Choosing moments to bound the energy of an eight-site piece of the triangular lattice in the Hubbard model

The sites, with one orbital each, lie on a triangular grid:

 1   2       3   4
   5   6   7
             8

The nine nearest-neighbour bonds are 1–2, 3–4, 5–6–7–8, 1–5, 2–5, 2–6 and 3–7. The Hamiltonian is H = −Σ tᵢⱼhᵢⱼ + U Σ nᵢ↑nᵢ↓, where hᵢⱼ = Σσ (c†ᵢσ cⱼσ + h.c.) hops along a bond. The hopping tᵢⱼ is 1.5 on 7–8, and 1 on the other bonds, with U = 8.

E₀ is the lowest energy of this finite lattice model with seven electrons. Which of nine families of constraints raise a lower bound on it most cheaply?

Bounds are rounded outwards (lower ones down, upper ones up), and in the table of candidates, shares between 1.5% and 2% are rounded down. Unless stated otherwise, gaps and percentages come from the printed numbers.

The one-electron levels are −2.7182, −1.9273, −0.8225, 0, 0.8034, 1, 1.4082 and 2.2565, so seven free electrons leave an open shell, with one in the orbital at 0, at a total of −10.94. With the interaction, the best determinant found gives E₀ ≤ −3.795, and a Lanczos vector of spin 1/2 over 3920 determinants gives E₀ ≤ −5.205. Their difference, 1.410, serves as the correlation energy.

A ground state chosen with total Sᶻ = ½ makes the matrix ⟨A†B⟩ positive semidefinite for A, B in any list of operators, and has ⟨A†(Σnᵢ − 7)⟩ = ⟨A†(Sᶻ − ½)⟩ = 0, so the least ⟨H⟩ under these conditions is a lower bound. The first list has 1, cᵢσ, nᵢ, nᵢ↑nᵢ↓, cᵢ↑cᵢ↓, the spins Sᵢ and their adjoints. Averaging over the symmetry (2↔5) leaves 304 unknown moments, and the bound is −10.937, which up to rounding is no better than dropping the interaction. No state has the optimal moments found. They make site 3 empty, single and double with probabilities p₀ = 0.000, p₁ = 1.000 and p₂ = 0.000, for which Cauchy–Schwarz limits √(⟨h₃₄⟩² + ⟨h₃₇⟩²) to √(8p₁)(√p₀ + √p₂) = 0.00, yet they have √(1.875² + 0.691²) = 2.00.

At site 2 the equations of motion are
  [c₂↑, H] = −c₁↑ − c₅↑ − c₆↑ + 8n₂↓c₂↑,
  [n₂↓c₂↑, H] = 8n₂↓c₂↑ − (n₂↓c₁↑ − S⁻₂c₁↓ + c†₁↓c₂↑c₂↓) − (n₂↓c₅↑ − S⁻₂c₅↓ + c†₅↓c₂↑c₂↓) − (n₂↓c₆↑ − S⁻₂c₆↓ + c†₆↓c₂↑c₂↓).
They suggest some of these nine candidates, each taken together with adjoints, spin-rotated images and i ↔ j:
- Hubbard operators: nᵢ↓cᵢ↑ on the 8 sites
- bond hops: c†ᵢσ cⱼσ′ on the 9 bonds
- spin-dressed electrons: Sᶻᵢcⱼ↑ + S⁻ᵢcⱼ↓ on the 9 bonds
- charge-dressed electrons: nᵢcⱼ↑ on the 9 bonds
- spin-3/2 operators: S⁺ᵢcⱼ↓ on the 9 bonds
- distant spin dressings: Sᶻᵢcₖ↑ + S⁻ᵢcₖ↓ on the 7 pairs i, k two bonds apart
- distant charge dressings: nᵢcₖ↑ on the 7 pairs i, k two bonds apart
- three-site density matrices: ρ ⪰ 0 on the 10 connected triples
- stationarity conditions: ⟨[H, A†B]⟩ = 0, true of any eigenstate, for A and B of the form cᵢ↑ or nᵢ↓cᵢ↑

Each round tries every candidate left. The table gives the share of the remaining gap that it closes, and in brackets the moments that it adds. Of those that close at least 2% and a third of the round's largest share, the best per added moment is kept. A row ends when its family is kept. We stop after six rounds. Figures for sets whose bounds aren't printed use unrounded values.

candidate | round 1 | round 2 | round 3 | round 4 | round 5 | round 6
Hubbard operators | 83% (130)
bond hops | 77% (518) | 28% (492) | 10% (420) | 7% (362) | 1.9% (278) | 1.7% (278)
spin-dressed electrons | 0% (356) | 67% (450)
charge-dressed electrons | 47% (334) | 30% (422) | 27% (629) | 43% (799) | 22% (641) | 23% (641)
spin-3/2 operators | 0% (504) | 3% (604) | 30% (666) | 21% (791) | 11% (697) | 12% (697)
distant spin dressings | 0% (287) | 39% (369) | 45% (646)
distant charge dressings | 1% (272) | 12% (348) | 7% (611) | 6% (722) | 6% (644) | 6% (644)
three-site density matrices | 84% (1258) | 67% (1182) | 66% (988) | 56% (904)
stationarity conditions | 0% (170) | 4% (123) | 4% (123) | 3% (123) | 18% (82)

round | added | moments | largest block | seconds for the kept set | E₀ ≥ | gap/correlation energy
1 | Hubbard operators | 434 | 20 | 0.2 | −6.198 | 70%
2 | spin-dressed electrons | 884 | 27 | 0.7 | −5.533 | 23%
3 | distant spin dressings | 1530 | 39 | 2.4 | −5.385 | 13%
4 | three-site density matrices | 2434 | 39 | 8.6 | −5.285 | 5.7%
5 | stationarity conditions | 2516 | 39 | 7.8 | −5.271 | 4.7%
6 | charge-dressed electrons | 3157 | 52 | 13 | −5.256 | 3.6%

The spin-dressed electrons work together with the Hubbard operators: they raise the bound by under 0.001 in round 1, but by 0.665 in round 2. Once the Hubbard operators are in, the gain from three-site density matrices falls from 4.827 to 0.666. Leaving one family out of the final set multiplies its gap by 4.3 (Hubbard operators), 3.1 (spin-dressed electrons), 1.43 (distant spin dressings), 1.99 (three-site density matrices), 1.22 (stationarity conditions) and 1.29 (charge-dressed electrons).

Here are some uncertified moments of the optima found, beside the symmetry-averaged trial state's. Spin correlations are left out where the energy needn't fix them yet.

moment | round 1 | round 2 | round 6 | trial state
⟨n₁⟩ | 0.844 | 0.883 | 0.867 | 0.865
⟨n₂⟩ | 0.906 | 0.731 | 0.705 | 0.698
⟨n₃⟩ | 0.871 | 0.960 | 0.989 | 0.995
⟨n₄⟩ | 0.934 | 0.982 | 0.997 | 0.998
⟨n₆⟩ | 0.818 | 0.847 | 0.814 | 0.810
⟨n₁↑n₁↓⟩ | 0.020 | 0.024 | 0.022 | 0.021
⟨n₂↑n₂↓⟩ | 0.038 | 0.025 | 0.027 | 0.026
⟨n₃↑n₃↓⟩ | 0.022 | 0.034 | 0.035 | 0.035
⟨n₄↑n₄↓⟩ | 0.016 | 0.023 | 0.025 | 0.026
⟨n₆↑n₆↓⟩ | 0.020 | 0.032 | 0.030 | 0.030
⟨h₁₂⟩ | 0.846 | 0.696 | 0.674 | 0.668
⟨h₂₅⟩ | 0.571 | 1.037 | 1.078 | 1.101
⟨h₂₆⟩ | 0.792 | 0.719 | 0.750 | 0.755
⟨h₃₄⟩ | 0.935 | 0.834 | 0.859 | 0.875
⟨h₃₇⟩ | 0.747 | 0.629 | 0.409 | 0.366
⟨S₁·S₂⟩ | – | −0.174 | −0.138 | −0.127
⟨S₂·S₅⟩ | – | −0.260 | −0.265 | −0.278
⟨S₂·S₆⟩ | – | −0.171 | −0.142 | −0.136
⟨S₃·S₄⟩ | – | −0.563 | −0.651 | −0.672

The mean occupations per one-electron orbital, each rounded on its own, are:

level | round 1 | round 2 | round 6 | trial state
−2.7182 | 1.812 | 1.728 | 1.720 | 1.720
−1.9273 | 1.641 | 1.633 | 1.627 | 1.623
−0.8225 | 1.301 | 1.380 | 1.419 | 1.433
0.0000 | 0.936 | 1.044 | 0.979 | 0.972
0.8034 | 0.549 | 0.577 | 0.567 | 0.559
1.0000 | 0.621 | 0.212 | 0.166 | 0.147
1.4082 | 0.129 | 0.239 | 0.260 | 0.273
2.2565 | 0.012 | 0.187 | 0.263 | 0.272

With the multipliers checked in interval arithmetic, the families kept give −5.256 ≤ E₀ ≤ −5.205. For other values of U, here is the bracket with the first list and Hubbard operators, and the share of it that one more family closes.

U | −8 | −2 | 1 | 2 | 4 | 16
E₀ ≤ | −29.065 | −14.421 | −9.581 | −8.475 | −6.884 | −3.971
E₀ ≥ | −30.350 | −14.766 | −9.657 | −8.720 | −7.473 | −5.192
bond hops | 23% | 39% | 26% | 32% | 33% | 20%
spin-dressed electrons | 23% | 38% | 72% | 74% | 70% | 68%
charge-dressed electrons | 43% | 55% | 55% | 46% | 33% | 38%
spin-3/2 operators | 4% | 6% | 7% | 5% | 4% | 2%
distant spin dressings | 12% | 28% | 47% | 44% | 40% | 37%
distant charge dressings | 18% | 29% | 21% | 17% | 13% | 12%
three-site density matrices | 71% | 63% | 44% | 50% | 56% | 78%
stationarity conditions | 2% | 1% | 1% | 1% | 2% | 4%